Testing the textbook uncertainty estimate for an inverse-square-plus-linear potential in three dimensions

A particle in three dimensions has H = −∇² + V with V = r + 2/r² (ħ²/2m = 1). E₀ is its lowest energy. The kinetic energy here is at least (9/4)/⟨r²⟩. Let C be the minimum over s > 0 of F = 9/(4s²) + V(s). Prove or refute the claim E₀ ≥ C.

Bounds, including those on C, are rounded outwards (lower ones down, upper ones up), and energy variances are rounded up. Gaps and percentages come from the rounded numbers as printed.

The ground state has no node, so work among radial states. Here ∇²ψ = ψ″ + 2ψ′/r, with weight r².

Jensen's inequality would settle it if V were convex in r², but r is concave in it. Here F = s + 17/(4s²), and
  s²(F − 153/50) = s³ − 153s²/50 + 17/4 = s(s − 41/20)² + (26/25)(s − 1681/832)² + 3039/665600 ≥ 0
while F(2) = 2 + 17/16 = 49/16 < 3.063. So C is at most that, and at least 153/50 = 3.06.

Let E₁ be the next level in this sector. The Kratzer potential V₀ = 2/r² − 8/r has levels eₙ = −16/(n + 2)². Since
  r(V − V₀ − 45/8) = r² − 45r/8 + 8 = (r − 45/16)² + 23/256 ≥ 0
min–max gives E₁ ≥ −16/9 + 45/8 = 277/72 > 23/6. If E₁ ≥ ρ, then (H − E₀)(H − ρ) ≥ 0, so a state of mean energy η < ρ and variance σ² gives Temple's bounds η − σ²/(ρ − η) ≤ E₀ ≤ η.

For ψ = (1 + 3r)φ with φ = r e^(−3r/2), (H − 3)ψ = (3r² − 59r/4 + 87/4 − 6/r)φ. Averaging over the normalized φ², ⟨rⁿ⁺¹⟩/⟨rⁿ⟩ = (n + 5)/3, so ⟨1/r²⟩ = 3/4, ⟨1/r⟩ = 3/4, ⟨r⟩ = 5/3, ⟨r²⟩ = 10/3, ⟨r³⟩ = 70/9 and ⟨r⁴⟩ = 560/27. Then
  ‖ψ‖² = ⟨9r² + 6r + 1⟩ = 30 + 10 + 1 = 41
  (ψ, (H − 3)ψ) = ⟨9r³ − 165r²/4 + 101r/2 + 15/4 − 6/r⟩ = 70 − 275/2 + 505/6 + 15/4 − 9/2 = 191/12
  ‖(H − 3)ψ‖² = ⟨9r⁴ − 177r³/2 + 5569r²/16 − 5421r/8 + 10401/16 − 261/r + 36/r²⟩ = 560/3 − 2065/3 + 27845/24 − 9035/8 + 10401/16 − 783/4 + 27 = 503/48
so η = 3 + (191/12)/41 = 1667/492 and σ² = (503/48)/41 − (191/492)² < 0.105. Thus E₀ ≥ 1667/492 − 0.105/(23/6 − 1667/492) > 3.152. That exceeds C, so the claim is true here.

So 3.152 ≤ E₀ ≤ 3.389, a gap of 24% of the zero-point energy (0.980). Numerically (uncertified) E₀ ≈ 3.3613. On the same scale the lower bound misses it by 21%, and the upper by 2.8%. C ≈ 3.0612 lies below the numerical E₀ by 31% of that scale.